Lowest level of a polyomino of 13 squares with repulsive and attractive walls

· A B C ·
· D E F ·
· G H I J
K L · M ·

In the union of these 13 unit squares, a particle has the energy ∫|∇ψ|² + ∮αψ², so that ∂ψ/∂n + αψ = 0 on the boundary. Here α = −0.5 along the top of K, the right of L and the right of M; and α = 1 on every other wall. Bound the lowest eigenvalue λ, in the continuum, and decide its sign. Then bound the probabilities of some well-occupied squares.

Bounds, including those on probabilities, are rounded outwards (lower ones down, upper ones up). Gaps and the probabilities' ranges come from the printed numbers.

A constant ψ gives λ ≤ (1×17 − 0.5×3)/13 = 31/26. Along a straight run of squares, the energy per unit probability is at least the lowest level of an interval with the same length and end coefficients.

direction | runs | length | α at the ends | level ≥
along x | ABC, DEF | 3 | 1, 1 | 0.434
along x | GHIJ | 4 | 1, 1 | 0.289
along x | KL | 2 | −0.5, 1 | −0.190
along x | M | 1 | −0.5, 1 | 0
along y | ADGL, CFIM | 4 | 1, 1 | 0.289
along y | BEH | 3 | 1, 1 | 0.434
along y | J | 1 | 1, 1 | 1.707
along y | K | 1 | −0.5, 1 | 0

No square's two runs are cheaper than K's, so slicing gives λ ≥ −0.19.

From above, try a piecewise bilinear ψ with these corner values:

 ·  5  9  9  5  ·
 · 10 16 16  9  ·
 · 11 19 18 10  4
10 14 17 11 11  3
 5  9 14  4 10  ·

Summed over A to M, ∫|∇ψ|² = (370 + 294 + 372 + 322 + 40 + 352 + 208 + 220 + 214 + 298 + 246 + 196 + 186)/6 = 553 and ∫ψ² = (3784 + 5772 + 3606 + 7216 + 10732 + 6496 + 8470 + 9610 + 5716 + 1912 + 3372 + 6658 + 3000)/36 = 6362/3. The integral of ψ² is 1490/3 where α = −0.5 and 1321 where α = 1. So λ ≤ 4877/6362 ≤ 0.7666.

Hersch's method gives each shared edge its own number p, and adds p∫ψ² over that edge to the energy on one side and −p∫ψ² on the other, which changes nothing in total. Each square then separates into intervals with these Robin coefficients at their ends (α at walls), and λ is at least the lowest square's level. The table gives each interval's two coefficients and its ground state, with rounded constants and coordinates measured within the square, and adds up the exact levels, each rounded down.

square | x ends: ground state | y ends: ground state | level ≥
A | (1, −0.2): cos(0.686x − 0.97) | (−0.38, 1): sin(0.445(1−y) + 0.42) | 0.470 + 0.198 = 0.668
B | (0.2, 0.25): cos(0.658x − 0.30) | (−0.36, 1): sin(0.480(1−y) + 0.45) | 0.433 + 0.230 = 0.663
C | (−0.25, 1): sin(0.631(1−x) + 0.56) | (−0.34, 1): sin(0.511(1−y) + 0.47) | 0.397 + 0.261 = 0.658
D | (1, −0.18): cos(0.706x − 0.96) | (−0.14, 0.38): cos(0.416y + 0.32) | 0.498 + 0.172 = 0.670
E | (0.18, 0.29): cos(0.670x − 0.26) | (−0.09, 0.36): cos(0.467y + 0.19) | 0.449 + 0.217 = 0.666
F | (−0.29, 1): sin(0.581(1−x) + 0.53) | (0.02, 0.34): cos(0.572y − 0.035) | 0.338 + 0.326 = 0.664
G | (1, 0.25): cos(1.02x − 0.78) | (−0.42, 0.14): cosh(0.611(1−y) + 0.23) | 1.035 − 0.373 = 0.662
H | (−0.25, 0.09): cosh(0.439(1−x) + 0.21) | (1, 0.09): cos(0.923y − 0.83) | −0.193 + 0.851 = 0.658
I | (−0.09, 1.02): cos(0.796x + 0.11) | (0.06, −0.02): cos(0.196y − 0.30) | 0.633 + 0.038 = 0.671
J | (−1.02, 1): cosh(1.02(1−x) + 2.2) | (1, 1): cos(1.31y − 0.65) | −1.047 + 1.707 = 0.660
K | (1, −0.06): cos(0.814x − 0.89) | (1, −0.5): 1 + 1.00y | 0.662
L | (0.06, −0.5): cosh(0.740x + 0.081) | (1, 0.42): cos(1.10y − 0.74) | −0.548 + 1.213 = 0.665
M | (1, −0.5): 1 + 1.00x | (1, −0.06): cos(0.814y − 0.89) | 0.662

Hence λ ≥ 0.658, set by C and H. Subdividing tightens this. Each row below uses the optimal p on its grid for the lower bound, and Rayleigh–Ritz with piecewise biquadratic functions for the upper one. The best trial state's kinetic energy is 0.316. Graded parts grow as 1:3:5:… from both ends.

parts per side | numbers p | functions | lower | upper | gap/kinetic energy | time
1 | 16 | 73 | 0.664 | 0.707 | 14% | 9 ms
2 equal | 84 | 249 | 0.681 | 0.702 | 6.6% | 20 ms
4 graded | 376 | 913 | 0.6929 | 0.6984 | 1.7% | 40 ms
8 graded | 1584 | 3489 | 0.6963 | 0.6978 | 0.47% | 0.1 s
16 graded | 6496 | 13633 | 0.69731 | 0.69769 | 0.12% | 0.7 s

The attraction is too weak to pull λ below zero, which the printed certificate is the first to prove.

Add a potential ±v where the ground state has probability P. As a trial state it gives λ(±v) ≤ λ ± vP, so with λ ≤ 0.69769, Hersch's lower bounds on λ(+v) and λ(−v) confine P.

place | v | λ(+v) ≥ | λ(−v) ≥ | proved range of P | best trial state
L | 0.05 | 0.70378 | 0.68986 | 12.1% to 15.7% | 13.8%
E | 0.2 | 0.71984 | 0.67236 | 11.0% to 12.7% | 11.9%
G | 0.2 | 0.71970 | 0.67226 | 11.0% to 12.8% | 11.8%
H | 0.2 | 0.71883 | 0.67381 | 10.5% to 12.0% | 11.3%